Anticommutation bounds for Ising bonds with mixed axes in a field on a 14-site fragment of the body-centred cubic lattice

With Pauli matrices X, Y, Z on 14 sites, H is the sum of
XᵢXⱼ on i–j = 1–2, 3–6, 3–7, 4–6, 4–7, 5–7, 6–8, 7–9, 8–10, 8–11, 8–12, 9–11, 9–12, 13–14
ZᵢZⱼ on i–j = 2–3, 2–4, 2–5, 7–8, 10–13, 11–13, 12–13
−Zᵢ on every site
Bound its lowest eigenvalue E₀.

Bounds, including those on the stars' eigenvalues, are rounded outwards (lower ones down, upper ones up). Percentages come from the printed bounds.

The 35 terms alone give E₀ ≥ −35×1 = −35. If strings P anticommute in pairs, (Σ cP)² = Σ c². Split H into such groups, and add up their minima:
  X₁X₂ − Z₁ ≥ −√2
  X₃X₆ − Z₆ ≥ −√2
  X₃X₇ + Z₂Z₃ ≥ −√2
  X₄X₆ − Z₄ ≥ −√2
  X₄X₇ + Z₂Z₄ ≥ −√2
  X₅X₇ − Z₅ ≥ −√2
  X₆X₈ − Z₈ ≥ −√2
  X₇X₉ − Z₇ ≥ −√2
  X₈X₁₀ − Z₁₀ ≥ −√2
  X₈X₁₁ − Z₁₁ ≥ −√2
  X₈X₁₂ − Z₁₂ ≥ −√2
  X₉X₁₁ − Z₉ ≥ −√2
  X₉X₁₂ + Z₁₂Z₁₃ ≥ −√2
  X₁₃X₁₄ − Z₁₃ ≥ −√2
  the 7 terms left, one by one, ≥ −7
So E₀ ≥ −14×√2 − 7×1 ≥ −26.799.

Halving some terms between two groups does better:
  0.5X₁X₂ − Z₁ ≥ −√1.25
  0.5X₁X₂ − Z₂ ≥ −√1.25
  0.5X₃X₆ − Z₃ ≥ −√1.25
  0.5X₃X₆ − Z₆ ≥ −√1.25
  X₃X₇ + Z₂Z₃ ≥ −√2
  X₄X₆ − Z₄ ≥ −√2
  0.5X₄X₇ + Z₂Z₄ ≥ −√1.25
  0.5X₄X₇ − Z₇ ≥ −√1.25
  0.5X₅X₇ + Z₂Z₅ ≥ −√1.25
  0.5X₅X₇ − Z₅ ≥ −√1.25
  X₆X₈ − Z₈ ≥ −√2
  X₇X₉ − Z₉ ≥ −√2
  0.5X₈X₁₀ + Z₁₀Z₁₃ ≥ −√1.25
  0.5X₈X₁₀ − Z₁₀ ≥ −√1.25
  0.5X₈X₁₁ + Z₇Z₈ ≥ −√1.25
  0.5X₈X₁₁ + Z₁₁Z₁₃ ≥ −√1.25
  X₈X₁₂ − Z₁₂ ≥ −√2
  X₉X₁₁ − Z₁₁ ≥ −√2
  X₉X₁₂ + Z₁₂Z₁₃ ≥ −√2
  0.5X₁₃X₁₄ − Z₁₃ ≥ −√1.25
  0.5X₁₃X₁₄ − Z₁₄ ≥ −√1.25
So E₀ ≥ −14×√1.25 − 7×√2 ≥ −25.552.

Or split H into stars, each with the field on a site and half of each of its bonds. Their lowest eigenvalues are at least −1.119 for {1,14}, −2.55 for {2,13}, −1.803 for {3,4,6,9,11,12}, −1.582 for {5,10} and −2.501 for {7,8}, so E₀ ≥ −26.322.

From above, take a stabilizer state with Z₁ = Z₂ = Z₁₃ = Z₁₄ = +1 and X₃X₆ = X₃X₇ = X₄X₆ = X₅X₇ = X₆X₈ = X₇X₉ = X₈X₁₀ = X₈X₁₁ = X₈X₁₂ = −1. Then X₄X₇ = X₃X₆·X₃X₇·X₄X₆ = −1, X₉X₁₁ = X₃X₆·X₃X₇·X₆X₈·X₇X₉·X₈X₁₁ = −1 and X₉X₁₂ = X₃X₆·X₃X₇·X₆X₈·X₇X₉·X₈X₁₂ = −1. The other 19 terms average 0, as each anticommutes with one of these (X₁X₂ with Z₁, X₁₃X₁₄ with Z₁₃, Z₂Z₃ with X₃X₆, Z₂Z₄ with X₄X₆, Z₂Z₅ with X₅X₇, Z₇Z₈ with X₃X₇, Z₁₀Z₁₃ with X₈X₁₀, Z₁₁Z₁₃ with X₈X₁₁, …). So E₀ ≤ −16×1 = −16.

A Lanczos vector on 16,384 states certifies E₀ ≤ −19.10307. Relative to that upper bound, the groups are 34% off, the stars 38% and the stabilizer state 16%. A moment bound minimizes ⟨H⟩ requiring only ⟨O†O⟩ ≥ 0, for O in the span of 1 and:
  the 42 single Paulis (79 moments after symmetry): E₀ ≥ −23.640, 24% off
  the 35 terms, knowing only which anticommute (Lovász): E₀ ≥ −25.346, 33% off
  the terms, with their true products (176 moments): E₀ ≥ −20.243, 6.0% off
  + all strings on a site or bond (814 moments, 0.7 s): E₀ ≥ −19.154, 0.27% off
  + products of touching terms (1266 moments, 2 s): E₀ ≥ −19.121, 0.094% off

Uncertified means of each type of term:
term | Lovász | last relaxation | a ground state
XX | −0.563 | −0.618 | −0.617
ZZ | −0.822 | −0.638 | −0.637
Z | 0.837 | 0.429 | 0.429